Spectral gap of a quantum graph with eight vertices and 15 wires

The wires are AC, FG, GH of length 1; AB, AH, BE, EH of length 2; AE, BC, BD, CD, CE, CF, DG, EF of length 3. The Hamiltonian is −d²/dx², with ψ continuous and outgoing slopes that add up to zero at each vertex, so λ₁ = 0. Bound the gap λ₂. Does deleting a wire raise it or lower it?

Bounds are rounded outwards (lower ones down, upper ones up). Percentages and ratios come from the printed bounds.

No single cut disconnects the graph, so rearrangement compares it with a ring of the same length 35: λ₂ ≥ 4π²/1225 ≥ 0.0322.

From above, take ψ linear on each wire, with A = −2, B = 3, C = 1, D = 12, E = −5, F = −4, G = −2, H = −4.

wire | ℓ | ∫ψ′² | ∫ψ | ∫ψ²
AB | 2 | 25/2 | 1 | 14/3
AC | 1 | 9 | −1/2 | 1
AE | 3 | 3 | −21/2 | 39
AH | 2 | 2 | −6 | 56/3
BC | 3 | 4/3 | 6 | 13
BD | 3 | 27 | 45/2 | 189
BE | 2 | 32 | −2 | 38/3
CD | 3 | 121/3 | 39/2 | 157
CE | 3 | 12 | −6 | 21
CF | 3 | 25/3 | −9/2 | 13
DG | 3 | 196/3 | 15 | 124
EF | 3 | 1/3 | −27/2 | 61
EH | 2 | 1/2 | −9 | 122/3
FG | 1 | 4 | −3 | 28/3
GH | 1 | 4 | −3 | 28/3
all | 35 | 665/3 | 6 | 2140/3

With its mean removed, λ₂ ≤ (665/3)/(2140/3 − 6²/35) = 23275/74792 ≤ 0.3112.

On all such functions, ∫ψ′² − 0.3∫ψ² has the diagonal (1.533, 0.6667, 1.033, 0.1, 0.7, 0.9667, 1.833, 1.5) and the off-diagonals −1.05 for ℓ = 1, −0.6 for ℓ = 2 and −0.4833 for ℓ = 3. Of its pivots 1.53, 0.432, −1.54, 0.992, 0.795, 0.688, 0.648, 0.305, one is negative, so these functions' gap exceeds 0.3. The rest of a general ψ vanishes at the vertices, adds its energy without a cross term, and costs at least π²/9. By Cauchy–Schwarz, 1/λ₂ ≤ 1/0.3 + 9/π², so λ₂ ≥ 0.2355. Dividing the wires into equal elements, the same two arguments give:

length | nodes | lower | upper | width/upper | time
1 | 28 | 0.2581 | 0.2651 | 2.6% | 2 ms
1/2 | 63 | 0.2591 | 0.2609 | 0.69% | 3 ms
1/4 | 133 | 0.25935 | 0.25979 | 0.17% | 9 ms
1/8 | 273 | 0.25941 | 0.25953 | 0.046% | 60 ms

On a wire of length ℓ, a solution of energy k² is fixed by its end values, which allows an exact count. The number of levels below k² is Σ⌊kℓ/π⌋ plus the number of negative Gaussian pivots of the vertex matrix with diagonal Σ cot kℓ and off-diagonals −1/sin kℓ.

Here every kℓ is below π, so only the pivots count.

k | pivots, A to H | count
0.50934 | 3.07, 0.868, −3.09, 2.01, 1.34, 1.08, 1.17, 0.00083 | 1
0.50935 | 3.07, 0.868, −3.09, 2.01, 1.34, 1.08, 1.17, −0.00069 | 2

The count alone gives 0.259427 ≤ λ₂ ≤ 0.259438, and its lower bound is 8.1 times the first one.

Deleting a wire removes both a connection and some length. The same count is repeated for each wire.

deleted | trial ψ at its vertices | new λ₂ ≥ | new λ₂ ≤ | change of midpoint
DG | 12, −2 | 0.19567 | 0.19568 | −25%
CD | 1, 12 | 0.22340 | 0.22341 | −14%
BD | 3, 12 | 0.21883 | 0.21884 | −16%
BE | 3, −5 | 0.20221 | 0.20222 | −22%
CE | 1, −5 | 0.25083 | 0.25084 | −3.3%
AB | −2, 3 | 0.23887 | 0.23888 | −7.9%
CF | 1, −4 | 0.24566 | 0.24567 | −5.3%
AC | −2, 1 | 0.22460 | 0.22461 | −13%
AE | −2, −5 | 0.26497 | 0.26498 | +2.1%
AH | −2, −4 | 0.24556 | 0.24557 | −5.3%
BC | 3, 1 | 0.25882 | 0.25883 | −0.23%
FG | −4, −2 | 0.19718 | 0.19719 | −24%
GH | −2, −4 | 0.18833 | 0.18834 | −27%
EF | −5, −4 | 0.25481 | 0.25482 | −1.8%
EH | −5, −4 | 0.25515 | 0.25516 | −1.6%

Among these, the largest rise is 2.1%, for AE, and the largest fall is 27%, for GH.